A one-dimensional cluster A₃B₂ with contact forces

The real line holds three bosons A of mass 1 and two bosons B of mass 1. H = Σpᵢ²/2mᵢ + Σgᵢⱼδ(xᵢ − xⱼ) over ten pairs (ħ = 1), where g(AA) = 0, g(AB) = −2 and g(BB) = −1. Is A₃B₂ stable, and where is the bottom E of its spectrum?

Decimal bounds, including those on the margin of stability, are rounded outwards (lower ones down, upper ones up). Percentages come from the printed bounds.

A pair of reduced mass μ has the cusp exp(−κ|x|), with κ = −μg: κ(AA) = 0 × 1/2 = 0, κ(AB) = 2 × 1/2 = 1 and κ(BB) = 1 × 1/2 = 1/2. So AB is bound at −½ × 1 × 2 = −1 and B₂ is bound at −½ × 1/2 × 1 = −1/4.

Hall–Post: the internal kinetic energy is the sum of the pairs' relative ones with weights (mᵢ + mⱼ)/5, and each weight divides that pair's energy. That gives E ≥ −6 × 1/(2/5) − (1/4)/(2/5) = −125/8 = −15.6250.

Barta: E is at least the least Hψ/ψ of any positive ψ. The product ψ of the ten cusps cancels every δ, and decays in each gap at the rate a = Σκ of the pairs spanning it. With vᵢ = −∂ᵢ ln ψ/mᵢ, the six orderings up to reflection have
ordering | a | v | Hψ/ψ = −Σ½mv² | probability
AAABB | 2, 4, 6, 7/2 | −2, −2, −2, 5/2, 7/2 | −2 − 2 − 2 − 25/8 − 49/8 = −61/4 | 0.1005
AABAB | 2, 4, 7/2, 7/2 | −2, −2, 1/2, 0, 7/2 | −2 − 2 − 1/8 − 49/8 = −41/4 | 0.1723
AABBA | 2, 4, 7/2, 2 | −2, −2, 1/2, 3/2, 2 | −2 − 2 − 1/8 − 9/8 − 2 = −29/4 | 0.3016
ABAAB | 2, 7/2, 7/2, 7/2 | −2, −3/2, 0, 0, 7/2 | −2 − 9/8 − 49/8 = −37/4 | 0.1970
ABABA | 2, 7/2, 7/2, 2 | −2, −3/2, 0, 3/2, 2 | −2 − 9/8 − 9/8 − 2 = −25/4 | 0.1723
BAAAB | 7/2, 7/2, 7/2, 7/2 | −7/2, 0, 0, 0, 7/2 | −49/8 − 49/8 = −49/4 | 0.0563
The least value, in AAABB, proves E ≥ −61/4 = −15.2500. The probabilities go as 1/Πa, halved for ABABA and BAAAB with no separate mirror image, and averaging with their unrounded values gives E ≤ −30961/3412 ≤ −9.0741.

The v need not be a gradient. Squaring ∂ᵢ + mᵢvᵢ proves E ≥ −max Σ½mv² whenever the separation speeds of two neighbours, before and after their exchange, add up to at least −2g: 0 for AA, 4 for AB and 2 for BB. The optimum rounds to this, with v reversed and negated in mirror images.
ordering | v | Σ½mv²
AAABB | −1.57, −1.57, −1.57, 1.85, 2.85 | 9.46985
AABAB | −2.01, −2.01, 0.1, 0.68, 3.22 | 9.4605
AABBA | −2.18, −2.18, 0.3, 1.3, 2.76 | 9.4512
ABAAB | −2.44, −1.52, 0.37, 0.37, 3.21 | 9.42095
ABABA | −2.68, −1.52, 0, 1.52, 2.68 | 9.4928
BAAAB | −3.08, 0, 0, 0, 3.08 | 9.4864
In AABBA, for instance, AA has 2 × 0 = 0, AB has 2.48 + 1.52 = 4 with ABABA, BB has 2 × 1 = 2 and BA has 1.46 + 2.54 = 4 with AABAB. Hence E ≥ −9.4928.

For an upper bound, let the rate in a gap depend freely on the two groups that it separates: a = 2.3 for A–A₂B₂, 3.3 for B–A₃B, 4.1 for A₂–AB₂, 3.7 for AB–A₂B and 5.4 for B₂–A₃.
ordering | probability, rounded to sum to 1 | v | Σ½mv² | contacts Σga
AAABB | 0.1267 | −2.3, −1.8, −1.3, 2.1, 3.3 | 12.76 | −10.8 − 3.3 = −14.1
AABAB | 0.1849 | −2.3, −1.8, 0.4, 0.4, 3.3 | 9.870 | −8.2 − 7.4 − 6.6 = −22.2
AABBA | 0.2652 | −2.3, −1.8, 0.4, 1.4, 2.3 | 7.970 | −8.2 − 3.7 − 4.6 = −16.5
ABAAB | 0.2048 | −2.3, −1.4, 0, 0.4, 3.3 | 9.150 | −4.6 − 7.4 − 6.6 = −18.6
ABABA | 0.1470 | −2.3, −1.4, 0, 1.4, 2.3 | 7.250 | −4.6 − 7.4 − 7.4 − 4.6 = −24
BAAAB | 0.0714 | −3.3, −0.4, 0, 0.4, 3.3 | 11.05 | −6.6 − 6.6 = −13.2
The unrounded entries give E ≤ −9.2627, and sums of 3, 8 and 24 such functions, with identical particles told apart and then symmetrized, give −9.3094, −9.3293 and −9.3391 (4.2 s).

Against E ≤ −9.3391, relative gaps are 67% for Hall–Post, 63% for Barta and 1.3% for the unrounded v, whose bound is −9.4579 (10 ms). Uncertified, the optimum's multipliers (and the trial state) give probability 0.233 (0.249) to AABBA, 0.201 (0.204) to ABAAB and 0.199 (0.196) to AABAB, the trial state's three likeliest orderings, while ⟨δ⟩ is 0.97 (1.02) for AA, 1.46 (1.44) for AB and 1.42 (1.40) for BB.

The same bound on the fragments gives thresholds of at least −6.0047 for A + A₂B₂, at least −3.3750 for B + A₃B, at least −3.1436 for AB + A₂B, at least −2.8728 for A₂ + AB₂ and −1/4 for B₂ + A₃. So A₃B₂ is stable, by at least 3.3344, or about 36% of |E|.